The order of the levels of a Coulomb-plus-square-root potential for charmonium

In the continuum in three dimensions, H = −0.625∇² + V(r), in GeV and GeV⁻¹, for two quarks of mass 1.6, with V(r) = −0.2/r + 0.7√r. A level's label starts with its number of radial nodes plus one. In what order do the lowest levels come, and how short a proof does each step have?

Bounds are rounded outwards (lower ones down, upper ones up), and each staircase's heights away from the curve that it bounds, sometimes with an extra margin. Gaps between levels come from the printed numbers.

At a fixed energy ε, w = √r times the radial function obeys w″ = Qw in the variable ln r, with Q = (ℓ + ½)² + 1.6r²(V − ε). By Sturm's theorem its zeros count the sector's levels below ε, and raising Q can only remove zeros. So a staircase above Q can prove that one level is below ε, and a staircase below Q that the next is above. The table lists consecutive levels from a validated integration, with the running number of states, not counting spin. It then gives the uncertified kinetic energy, the gap to the next level, between the middles of their intervals and relative to the lower one's kinetic energy, a separating ε, and the fewest steps found for the two staircases, with at most 60 each and round radii.

level | E between | states | ⟨T⟩ | gap | ε | steps
1s | 1.1257 and 1.1258 | 1 | 0.307 | 123% | 1.39 | 5 + 4
1p | 1.5032 and 1.5033 | 4 | 0.344 | 48% | 1.59 | 9 + 14
2s | 1.6689 and 1.6690 | 5 | 0.381 | 26% | 1.72 | 26 + 7
1d | 1.7678 and 1.7679 | 10 | 0.384 | 35% | 1.83 | 10 + 12
2p | 1.9011 and 1.9012 | 13 | 0.412 | 20% | 1.96 | 19 + 15
1f | 1.9816 and 1.9817 | 20 | 0.421 | 12% | 1.989 | 58 + 41
3s | 2.0307 and 2.0308 | 21 | 0.441 | 14% | 2.08 | 36 + 60
2d | 2.0945 and 2.0946 | 26 | 0.444 | 16% | 2.14 | 20 + 11
1g | 2.1647 and 2.1648 | 35 | 0.453 | – | – | –

Two of these pairs of staircases are written out below. On a step of height ±k², let a be k times its length in ln r. Then y = w′/w becomes k(y + k tanh a)/(k + y tanh a) for +k², and k(y − k tan a)/(k + y tan a) for −k². A finite first step starts w at y = k, and the last step adds a zero if it's entered with y < −k. A wall is an infinitely high step, which starts w at zero or ends the count. Each row gives the radius where a step ends, its height (proved in interval arithmetic), a, the new y and the zeros so far. The proof itself uses unrounded a and y.

For 1p < 1.59, Q = 2.25 − 0.32r − 2.544r² + 1.12r^(5/2), and a staircase above Q must give at least one zero:
r | height | a | y | zeros
1.05 | 2.26 | – | 1.503 | 0
1.55 | 0.38 | 0.2401 | 1.047 | 0
2 | −1 | 0.2549 | 0.6179 | 0
2.55 | −2.23 | 0.3628 | 0.04411 | 0
4.2 | −3.47 | 0.9295 | −2.376 | 0
4.9 | −0.87 | 0.1438 | −3.978 | 0
5.9 | 6.51 | 0.4739 | −9.140 | 0
8.3 | 46.63 | 2.331 | 7.783 | 1
∞ | wall | – | – | 1

For 2s > 1.59, Q = 0.25 − 0.32r − 2.544r² + 1.12r^(5/2), and a staircase below Q must give at most one zero:
r | height | a | y | zeros
0.165 | 0.14 | – | 0.3742 | 0
0.3 | −0.02 | 0.08455 | 0.2958 | 0
0.44 | −0.24 | 0.1876 | 0.1820 | 0
0.58 | −0.51 | 0.1973 | 0.03732 | 0
0.74 | −0.86 | 0.2259 | −0.1742 | 0
0.92 | −1.29 | 0.2473 | −0.4795 | 0
1.1 | −1.76 | 0.2371 | −0.8766 | 0
1.35 | −2.45 | 0.3206 | −1.715 | 0
1.7 | −3.43 | 0.4269 | −4.420 | 0
4.5 | −6.38 | 2.459 | −0.9762 | 1
5.2 | −4.6 | 0.3101 | −1.948 | 1
5.9 | −1.15 | 0.1354 | −2.782 | 1
7.1 | 4.5 | 0.3927 | −3.902 | 1
∞ | 20.17 | – | k ≈ 4.491 | 1

For 1d < 1.83, Q = 6.25 − 0.32r − 2.928r² + 1.12r^(5/2), and a staircase above Q must give at least one zero:
r | height | a | y | zeros
1.6 | 6.26 | – | 2.502 | 0
2.2 | 1.87 | 0.4355 | 1.750 | 0
2.7 | −0.58 | 0.1560 | 1.198 | 0
3.2 | −2.54 | 0.2708 | 0.6248 | 0
3.7 | −4.24 | 0.2989 | −0.008923 | 0
5.2 | −5.52 | 0.7996 | −2.436 | 0
6 | −2.31 | 0.2175 | −4.291 | 0
7.1 | 6.82 | 0.4396 | −10.01 | 0
9.7 | 55.86 | 2.332 | 8.513 | 1
∞ | wall | – | – | 1

For 2p > 1.83, Q = 2.25 − 0.32r − 2.928r² + 1.12r^(5/2), and a staircase below Q must give at most one zero:
r | height | a | y | zeros
0.68 | 1.1 | – | 1.049 | 0
1 | 0.1 | 0.1220 | 0.7752 | 0
1.3 | −1 | 0.2624 | 0.4193 | 0
1.6 | −2.2 | 0.3080 | −0.04816 | 0
1.9 | −3.4 | 0.3169 | −0.6585 | 0
2.25 | −4.8 | 0.3704 | −1.709 | 0
2.7 | −6.6 | 0.4684 | −4.534 | 0
5.8 | −10.4 | 2.466 | −0.9161 | 1
6.6 | −7.4 | 0.3515 | −2.183 | 1
7.4 | −2.1 | 0.1658 | −3.244 | 1
8.6 | 6.3 | 0.3772 | −4.377 | 1
∞ | 25.8 | – | k ≈ 5.079 | 1